Choosing moments to bound the energy of the cation of squaric acid in the Pariser–Parr–Pople model

The neutral parent is C₄H₂O₄, with the SMILES O=C1C(O)=C(O)C1=O. Its eight heavy atoms, numbered in that order, have one π orbital each, and the eight bonds are 1–2–3–4, 5–6, 7–8, 2–7, 3–5 and 5–7. The Hamiltonian is H = −t Σ hᵢⱼ + Σ εᵢnᵢ + U Σ nᵢ↑nᵢ↓ + Σ Vᵢⱼ(nᵢ − zᵢ)(nⱼ − zⱼ), where hᵢⱼ = Σσ (c†ᵢσ cⱼσ + h.c.) hops along a bond. Here t = 2.4 eV and U = 11.13 eV. The site energy εᵢ is −4 eV on oxygens 1 and 8, −12 eV on oxygens 4 and 6, and 0 elsewhere. The core charge zᵢ is 2 on atoms 4 and 6, and 1 elsewhere. The geometry is idealized as flat, with bonds of 1.4 Å, regular rings and radial bonds from the rings. The last sum has each pair of atoms once. At r Å apart, Vᵢⱼ is the Mataga–Nishimoto form U/(1 + Ur/14.4) rounded to 0.01 eV, which at the shortest distances gives 5.35 eV at 1.40 Å, 4.40 eV at 1.98 Å and 3.71 eV at 2.59 Å.

E₀ is the lowest energy of this finite lattice model with nine π electrons. Which of 11 families of constraints raise a lower bound on it most cheaply?

Bounds are rounded outwards (lower ones down, upper ones up), and in the table of candidates, shares between 1.5% and 2% are rounded down. Unless stated otherwise, gaps and percentages come from the printed numbers.

The Hückel levels are −12.600, −12.400, −6.208, −4.877, −2.838, 0.796, 0.847 and 5.281 eV, so nine free electrons leave an open shell, with one in the orbital at −2.838 eV, at a total of −75.01 eV. With the interaction, the best determinant found gives E₀ ≤ −47.149 eV, and a Lanczos vector of spin 1/2 over 3920 determinants gives E₀ ≤ −48.436 eV. Their difference, 1.287 eV, serves as the correlation energy.

A ground state chosen with total Sᶻ = ½ makes the matrix ⟨A†B⟩ positive semidefinite for A, B in any list of operators, and has ⟨A†(Σnᵢ − 9)⟩ = ⟨A†(Sᶻ − ½)⟩ = 0, so the least ⟨H⟩ under these conditions is a lower bound. The first list has 1, cᵢσ, nᵢ, nᵢ↑nᵢ↓, cᵢ↑cᵢ↓, the spins Sᵢ and their adjoints. Averaging over the symmetry (1↔8, 2↔7, 3↔5, 4↔6) leaves 208 unknown moments, and the bound is −54.912 eV. No state has the optimal moments found. They make atom 2 empty, single and double with probabilities p₀ = 0.000, p₁ = 1.000 and p₂ = 0.000, for which Cauchy–Schwarz limits √(⟨h₁₂⟩² + ⟨h₂₃⟩² + ⟨h₂₇⟩²) to √(8p₁)(√p₀ + √p₂) = 0.00, yet they have √(1.655² + 0.805² + 0.666²) = 1.96.

At atom 2 the equations of motion are
  [c₂↑, H] = −2.4c₁↑ − 2.4c₃↑ − 2.4c₇↑ + 11.13n₂↓c₂↑ + φc₂↑,
  [n₂↓c₂↑, H] = 11.13n₂↓c₂↑ + φn₂↓c₂↑ − 2.4(n₂↓c₁↑ − S⁻₂c₁↓ + c†₁↓c₂↑c₂↓) − 2.4(n₂↓c₃↑ − S⁻₂c₃↓ + c†₃↓c₂↑c₂↓) − 2.4(n₂↓c₇↑ − S⁻₂c₇↓ + c†₇↓c₂↑c₂↓),
where φ = 5.35(n₁ − 1) + 5.35(n₃ − 1) + 5.35(n₇ − 1) + 4.4(n₅ − 1) + … is the potential of the other atoms.
They suggest some of these 11 candidates, each taken together with adjoints, spin-rotated images and i ↔ j:
- Hubbard operators: nᵢ↓cᵢ↑ on the 8 atoms
- singlet pairs: cᵢ↑cⱼ↓ − cᵢ↓cⱼ↑ on the 8 bonds
- triplet pairs: cᵢ↑cⱼ↑ on the 8 bonds
- spin-dressed electrons: Sᶻᵢcⱼ↑ + S⁻ᵢcⱼ↓ on the 8 bonds
- charge-dressed electrons: nᵢcⱼ↑ on the 8 bonds
- pair-dressed holes: c†ⱼ↓cᵢ↑cᵢ↓ on the 8 bonds
- spin twists: Sᵢ×Sⱼ on the 8 bonds
- spin-dressed Hubbard operators: Sᶻᵢ(nⱼ↓ − ½)cⱼ↑ + S⁻ᵢ(nⱼ↑ − ½)cⱼ↓ on the 8 bonds
- distant spin dressings: Sᶻᵢcₖ↑ + S⁻ᵢcₖ↓ on the 10 pairs i, k two bonds apart
- distant pairs: cᵢσ cₖσ′ on the 10 pairs i, k two bonds apart
- two-site density matrices: ρ ⪰ 0 on the 8 bonds

Each round tries every candidate left. The table gives the share of the remaining gap that it closes, and in brackets the moments that it adds. Of those that close at least 2% and a third of the round's largest share, the best per added moment is kept. A row ends when its family is kept. We stop after six rounds. Figures for sets whose bounds aren't printed use unrounded values.

candidate | round 1 | round 2 | round 3 | round 4 | round 5 | round 6
Hubbard operators | 64% (88) | 56% (62)
singlet pairs | 34% (48) | 9% (40) | 0% (40) | 0% (40) | 0% (34) | 0.3% (22)
triplet pairs | 0% (80) | 0.1% (72) | 0% (72) | 0% (72) | 0% (60) | 0% (48)
spin-dressed electrons | 0.2% (246) | 33% (220) | 25% (316) | 34% (466)
charge-dressed electrons | 42% (226) | 20% (200) | 34% (296)
pair-dressed holes | 40% (206) | 20% (190) | 9% (286) | 25% (422) | 17% (560)
spin twists | 0% (62) | 1% (62) | 0% (62) | 0% (62) | 0.1% (56) | <0.1% (56)
spin-dressed Hubbard operators | 0.4% (276) | 17% (250) | 15% (316) | 11% (528) | 11% (578) | 6% (730)
distant spin dressings | <0.1% (336) | 1.8% (336) | 8% (414) | 12% (652) | 13% (846) | 12% (1012)
distant pairs | 1% (225) | 0.1% (225) | 0% (205) | 0% (205) | 0.2% (205) | <0.1% (173)
two-site density matrices | 44% (26)

round | added | moments | largest block | seconds for the kept set | E₀ ≥ | gap/correlation energy
1 | two-site density matrices | 234 | 12 | 0.3 | −52.081 | 283%
2 | Hubbard operators | 296 | 12 | 0.3 | −50.053 | 126%
3 | charge-dressed electrons | 592 | 16 | 0.7 | −49.504 | 83%
4 | spin-dressed electrons | 1058 | 24 | 3.1 | −49.146 | 55%
5 | pair-dressed holes | 1618 | 32 | 7.1 | −49.028 | 46%
6 | distant spin dressings | 2630 | 42 | 23 | −48.957 | 40%

The spin-dressed electrons work together with the two-site density matrices: they raise the bound by 0.011 eV in round 1, but by 1.209 eV in round 2. Once the two-site density matrices are in, the gain from singlet pairs falls from 2.223 eV to 0.332 eV. Leaving one family out of the final set multiplies its gap by 1.00 (two-site density matrices), 2.00 (Hubbard operators), 1.93 (charge-dressed electrons), 1.39 (spin-dressed electrons), 1.18 (pair-dressed holes) and 1.14 (distant spin dressings).

Here are some uncertified moments of the optima found, beside the symmetry-averaged trial state's. Spin correlations are left out where the energy needn't fix them yet.

moment | round 1 | round 2 | round 6 | trial state
⟨n₁⟩ | 1.109 | 1.129 | 1.146 | 1.154
⟨n₂⟩ | 0.884 | 0.848 | 0.834 | 0.833
⟨n₃⟩ | 0.866 | 0.837 | 0.824 | 0.814
⟨n₄⟩ | 1.641 | 1.686 | 1.697 | 1.700
⟨n₁↑n₁↓⟩ | 0.148 | 0.185 | 0.207 | 0.218
⟨n₂↑n₂↓⟩ | 0.038 | 0.098 | 0.102 | 0.098
⟨n₃↑n₃↓⟩ | 0.051 | 0.113 | 0.115 | 0.113
⟨n₄↑n₄↓⟩ | 0.649 | 0.691 | 0.703 | 0.707
⟨h₁₂⟩ | 1.405 | 1.389 | 1.421 | 1.494
⟨h₂₃⟩ | 0.931 | 0.832 | 0.773 | 0.703
⟨h₂₇⟩ | 0.887 | 0.692 | 0.629 | 0.562
⟨h₃₄⟩ | 1.066 | 1.095 | 1.083 | 1.086
⟨h₃₅⟩ | 0.901 | 0.896 | 0.899 | 0.924
⟨S₁·S₂⟩ | – | – | −0.366 | −0.400
⟨S₂·S₃⟩ | – | – | −0.093 | −0.081
⟨S₂·S₇⟩ | – | – | −0.058 | −0.048
⟨S₃·S₄⟩ | – | – | −0.126 | −0.129

The mean occupations per one-electron orbital, each rounded on its own, are:

level | round 1 | round 2 | round 6 | trial state
−12.600 | 1.742 | 1.830 | 1.837 | 1.844
−12.400 | 1.896 | 1.891 | 1.900 | 1.902
−6.208 | 1.823 | 1.886 | 1.875 | 1.879
−4.877 | 1.859 | 1.716 | 1.751 | 1.775
−2.838 | 1.223 | 1.135 | 1.082 | 1.041
0.796 | 0.234 | 0.265 | 0.246 | 0.223
0.847 | 0.212 | 0.246 | 0.258 | 0.272
5.281 | 0.011 | 0.031 | 0.050 | 0.064

With the multipliers checked in interval arithmetic, the families kept give −48.957 ≤ E₀ ≤ −48.436 eV.